Quantum free energy of a quartic double well at T = 1/4

With ħ and Boltzmann's constant 1, H = p²/2 + V on the whole line, and V = (1/4)x⁴ − x². Bound F = −T ln Z, where Z = tr e^(−H/T).

Bounds are rounded outwards (lower ones down, upper ones up), and the gaps between them come from the printed numbers, unless stated otherwise.

Take a Gaussian state centred at 0 with variances 4/5 in x and 2/5 in p. By Wick, ⟨x⁴⟩ = 48/25 and ⟨x²⟩ = 4/5, so ⟨H⟩ = 1/5 + 12/25 − 4/5 = −3/25. The variances' product is (n + ½)² = 8/25, and that Bose occupation n gives the entropy S = (n + 1)ln(n + 1) − n ln n ≈ 0.2467. Any state has ⟨H⟩ − TS ≥ F (Gibbs–Bogoliubov), so F ≤ −0.1816.

Oscillator states |n⟩ of frequency 3/4 have ⟨H⟩ = (2/3)n² − (7/24)n − 7/48, whose lowest values are −0.146, 0.229, 1.938, 4.979, 9.354. By Peierls's inequality their Boltzmann factors sum to at most Z, so all those with n ≤ 39 together give F ≤ −0.1962.

From below, V = (1/14)x² − 225/196 + P with P = (1/4)(x² − 15/7)² ≥ 0. Dropping P lowers every level, and leaves a harmonic well with floor −225/196 and ω² = 1/7. The floor plus T ln(2 sinh(ω/2T)), about −1.1480 + 0.1267, gives F ≥ −1.0213.

Golden–Thompson, tr e^(A+B) ≤ tr e^A e^B, puts F above its classical value: Z ≤ √(T/2π) ∫e^(−V/T). The first factor is 0.19947, and interval arithmetic puts the integral at most 73.19, so F ≥ −0.6703. Keeping ω²x²/2 with the kinetic energy, for ω = 1/3, Mehler's kernel gives Z ≤ √(ω/(2π sinh(ω/T))) ∫exp((κx² − V)/T) with κ = ω²/2 − Tω tanh(ω/2T) ≈ 0.006990. The first factor is 0.1734, and with κ unrounded the integral is at most 77.057, so F ≥ −0.6481.

Jensen's inequality for paths about their centroid (Feynman–Hibbs) smears V with variance 1/(12T) = 1/3 into (1/4)x⁴ − (1/2)x² − 1/4. The same formula then bounds Z from below, with an integral of at least 14.584, so F ≤ −0.2669. Binding paths to their centroid with frequency ω = 7/5 (Feynman–Kleinert) cuts the variance to v = (T/ω²)(u coth u − 1) ≈ 0.23224, where u = ω/2T, and adds T ln(sinh u/u) − ω²v/2 ≈ 0.0408. The potential is then about 0.25x⁴ − 0.6516x² − 0.1510. Unrounded, it gives an integral of at least 17.57, so F ≤ −0.3135.

Another split, picked for its gap in a larger basis, is V = (3/4)x² − 49/16 + P with P = (1/4)(x² − 7/2)². Now keep P, and let Π project on the harmonic well's lowest states. The levels of ΠHΠ bound F from above. Replacing P by the smaller PΠ(ΠPΠ)⁻¹ΠP (Bazley–Fox) bounds it from below, and changes only finitely many harmonic levels, so the rest sum exactly. Gaps are relative to the estimated mean energy above V's minimum, Δ ≈ 0.772.
states | F ≥ | F ≤ | gap/Δ | time
2 | −0.598 | −0.043 | 72% | <0.01 s
4 | −0.367 | −0.335 | 4.1% | <0.01 s
6 | −0.360 | −0.342 | 2.3% | <0.01 s
8 | −0.3569 | −0.3539 | 0.39% | <0.01 s
12 | −0.35593 | −0.35572 | 0.027% | <0.01 s
16 | −0.3558918 | −0.3558865 | 0.00069% | <0.01 s
24 | −0.3558904 | −0.3558903 | 1.3×10⁻⁵% | <0.01 s
With 8 states the first levels lie in [−0.301, −0.298], [0.045, 0.051], [1.22, 1.24], [2.44, 2.49], [3.87, 4.13]. With the first split, 12 states would leave an unrounded gap of 8.3% of Δ.

These are the bounds on F over a range of temperatures, with each simple method's parameters chosen anew.
T | harmonic: F ≥ | classical: F ≥ | Mehler: F ≥ | 24 states | Gaussian: F ≤ | Peierls: F ≤ | Hibbs: F ≤ | Kleinert: F ≤
1 | −1.889 | −1.108 | −1.085 | [−0.996, −0.995] | −0.704 | −0.813 | −0.989 | −0.991
1/2 | −1.245 | −0.713 | −0.689 | [−0.520, −0.519] | −0.291 | −0.351 | −0.491 | −0.504
1/4 | −1.022 | −0.671 | −0.649 | [−0.356, −0.355] | −0.181 | −0.196 | −0.266 | −0.313
1/8 | −0.955 | −0.744 | −0.720 | [−0.308, −0.307] | −0.163 | −0.164 | −0.141 | −0.221
1/16 | −0.940 | −0.828 | −0.800 | [−0.300, −0.299] | −0.163 | −0.163 | 0.196 | −0.173